A spin-6 Bose gas with collision energies 0, 2, 6, 7, 5, 4, 1: bounds for all particle numbers

N bosons of spin f = 6 share one spatial mode, so each has 13 states. With n_F the number of pairs of total spin F = 0, 2, 4, 6, 8, 10, 12,
H = 2 n₂ + 6 n₄ + 7 n₆ + 5 n₈ + 4 n₁₀ + n₁₂.
Bound the ground-state energy E_N for every N, and the energy per pair e = lim 2E_N/N².

After allowing for any numerical error, bounds are rounded outwards (lower ones down, upper ones up), and the certificate's constant and x_F terms down.

The energy per pair is linear in the fractions x_F of pairs with each F, and any condensate bounds it from above. In one Zeeman state the x_F are squared Clebsch–Gordan coefficients, and the energies are about 1 for |6⟩, 2.435 for |5⟩, 3.109 for |4⟩, 3.882 for |3⟩, 3.975 for |2⟩, 3.464 for |1⟩ and 3.223 for |0⟩. The lowest has x = (0, 0, 0, 0, 0, 0, 1). Among all superpositions of two Zeeman states, the following have the two lowest interior minima. The state √p |5⟩ + √(1 − p) |4⟩ has (56/23) p² + (9509/3059) (1 − p)² + (76/23) p(1 − p), which is 37828/17503 ≤ 2.161230 at p = 495/761. The state √p |4⟩ + √(1 − p) |3⟩ has at most (9509/3059) p² + 3.8818530 (1 − p)² + 4.0810723 p(1 − p), which is at most 2.716476 at p = 0.633. A search over all 13 amplitudes finds nothing below the best of these, so e ≤ 1.000000, with x ≈ (0, 0, 0, 0, 0, 0, 1.000).

For k = 1, …, 12, the rank-k multipole's square, N + 2 Σ R_k(F) n_F with the 6j symbol R_k(F) = 13{6 6 F; 6 6 k}, isn't negative. So G_k = Σ R_k(F) x_F ≥ −1/(N − 1), which tends to 0. Minimizing over the x_F under such conditions bounds e from below. Start from e ≥ 0 at x₀ = 1, and each time impose the violated one that gains most. Only the closest runners-up are named, and bounds come from the unrounded minima.
1. G₁₁ = (−208012 x₀ + 100947 x₄ + 42504 x₆ + 5566 x₈ + 208 x₁₀ + x₁₂)/208012 is −1 there. Imposing G₁₁ ≥ 0 gives e ≥ 0.999995, at x₀ ≈ 0.000005 and x₁₂ ≈ 0.999995. In its place, G₉ (which was −1.0) would give 0.999557, G₇ (which was −1.0) would give 0.989886 and G₅ (which was −1.0) would give 0.915384.
All 12 now hold. As Σ x_F = 1,
2 x₂ + 6 x₄ + 7 x₆ + 5 x₈ + 4 x₁₀ + x₁₂ ≥ 0.9999951 + G₁₁ + 0.0000049 x₀ + 1.0000049 x₂ + 4.5147107 x₄ + 5.7956705 x₆ + 3.9732468 x₈ + 2.9990049 x₁₀,
so for every N, 0.9999951 N(N − 1) − N ≤ 2E_N ≤ N(N − 1). This certificate is rounded.

Before rounding, the two sides agree within 10⁻⁵, so no condensate beats the best one found by more than that, while the mean over all pair states is 349/91. Unrounded, the best condensate has, for k ≤ 8, G₁ ≈ 0.86, G₂ ≈ 0.63, G₃ ≈ 0.39, G₄ ≈ 0.21, G₅ ≈ 0.092, G₆ ≈ 0.034, G₇ ≈ 0.010, G₈ ≈ 0.0024.

At finite N, the bounds on E_N are:
N | ≥ (same certificate) | ≥ (linear program at this N) | ≤ (diagonalization) | ≤ (condensate)
4 | 3.9 | 3.9 | 6.0 | 6.0
5 | 7.4 | 7.4 | 10.0 | 10.0
6 | 11.9 | 11.9 | 15.0 | 15.0
8 | 23.9 | 23.9 | 28.0 | 28.0
9 | 31.4 | 31.4 | 36.0 | 36.0